Anisotropic two-photon Rabi model with a Kerr term: bounds on ⟨a†a⟩

A doublet (σz = ±1, σ₊ = σ₋† = |↑⟩⟨↓|) couples to an untruncated oscillator a. In units of a's quantum,
H = a†a + 0.25σz + 0.05a†²a² + 0.2(a²σ₊ + a†²σ₋) + 0.3(a†²σ₊ + a²σ₋).
Enclose ⟨a†a⟩ in the lowest of the states that H connects to |0,↓⟩ (no quanta).

Bounds are rounded outwards (lower ones down, upper ones up), and pivots are rounded down. Widths come from the printed numbers.

a²σ₊ annihilates |0,↓⟩, and a†²σ₊ and a†²σ₋ alternately generate |0,↓⟩, |2,↑⟩, |4,↓⟩, |6,↑⟩, |8,↓⟩, …. In this chain d(n) = ⟨n|H|n⟩ and β(n) = ⟨n−1|H|n⟩², counting sites from 0.
|4j,↓⟩: d(2j) = 4j − 0.25 + 0.05(4j)(4j−1) = 0.8j² + 3.8j − 0.25, β(2j) = 0.04(4j)(4j−1).
|4j+2,↑⟩: d(2j+1) = (4j+2) + 0.25 + 0.05(4j+2)(4j+1) = 0.8j² + 4.6j + 2.35, β(2j+1) = 0.09(4j+2)(4j+1).
Thus d = −0.25, 2.35, 4.35, 7.75, 10.55, 14.75, 18.35, 23.35, … and β = 0, 0.18, 0.48, 2.7, 2.24, 8.1, 5.28, 16.38, ….

The lowest state is a trial state for H + εa†a, whose lowest level therefore obeys E(ε) ≤ E(0) + ε⟨a†a⟩. So E(0) is needed from above, and E(±ε) from below. The state ψ = (200, −33, 5, −1) has Σψ² = 41115 and Σdψ² = −10000 + 2559.15 + 108.75 + 7.75 = −7324.35, and the links subtract 2(6600√0.18 + 165√0.48 + 5√2.7) ≥ 5845.3, so ⟨H⟩ ≤ (−7324.35 − 5845.3)/41115 ≤ −0.3203. Its own value of a†a, (2178 + 100 + 6)/41115 ≈ 0.0556, is no bound.

For ε = 0.05, d(2j) = 0.8j² + 4j − 0.25 and d(2j+1) = 0.8j² + 4.8j + 2.45. For any weight q > 0, a link can lower the energy by at most qψ(n)² + (β/q)ψ(n−1)², by a completed square. So H ≥ diag R, with R(n) = d(n) − q(n) − β(n+1)/q(n+1) and q(0) = 0. The weights q(2j) = 4j and q(2j+1) = 4j+2 give
R(2j) = 0.8j² + 4j − 0.25 − 4j − 0.09(4j+1) = 0.8j² − 0.36j − 0.34,
R(2j+1) = 0.8j² + 4.8j + 2.45 − (4j+2) − 0.04(4j+3) = 0.8j² + 0.64j + 0.33.
Beyond site 3, R(n) ≥ R(4) = 2.14 ≥ x = −0.3178, so there the pivots of H − x, eliminated inwards by p(n) = d(n) − x − β(n+1)/p(n+1), are at least q(n). From q(4) = 8, rounding down:
p(3): 8.3678 − 2.24/8 → 8.0878
p(2): 4.8678 − 2.7/8.0878 → 4.5339
p(1): 2.7678 − 0.48/4.5339 → 2.6619
p(0): 0.0678 − 0.18/2.6619 → 0.0001
All are positive, so E(0.05) ≥ −0.3178.

For ε = −0.05, d(2j) = 0.8j² + 3.6j − 0.25 and d(2j+1) = 0.8j² + 4.4j + 2.25. The same q gives R(2j) = 0.8j² − 0.76j − 0.34 and R(2j+1) = 0.8j² + 0.24j + 0.13. Beyond site 3, R(n) ≥ R(4) = 1.34 ≥ x = −0.3234, and from q(4) = 8:
p(3): 7.7734 − 2.24/8 → 7.4934
p(2): 4.4734 − 2.7/7.4934 → 4.113
p(1): 2.5734 − 0.48/4.113 → 2.4566
p(0): 0.0734 − 0.18/2.4566 → 0.0001
So E(−0.05) ≥ −0.3234.

Hence ⟨a†a⟩ ≥ (−0.3178 + 0.3203)/0.05 = 0.05 and ⟨a†a⟩ ≤ (−0.3203 + 0.3234)/0.05 = 0.062. With more digits in the energies, and ⟨a†a⟩ ≈ 0.0564 as the scale:
last site kept | ε | lower | upper | width/⟨a†a⟩
1 | ±0.1 | 0.01 | 1.83 | 32
1 | ±0.01 | −0.26 | 0.37 | 11
1 | ±0.001 | −3.04 | 3.15 | 110
3 | ±0.1 | 0.0519 | 0.0617 | 0.17
3 | ±0.01 | 0.0550 | 0.0577 | 0.048
3 | ±0.001 | 0.048 | 0.065 | 0.30
6 | ±0.1 | 0.0520 | 0.0616 | 0.17
6 | ±0.01 | 0.05591 | 0.05685 | 0.017
6 | ±0.001 | 0.056329 | 0.056424 | 0.0017

The curvature −E″(0) ≈ 0.094 adds about 0.094|ε| to the width at small ε, while errors in the energies are divided by |ε|. From the row with last site 6 and ε = ±0.001, 0.056329 ≤ ⟨a†a⟩ ≤ 0.056424.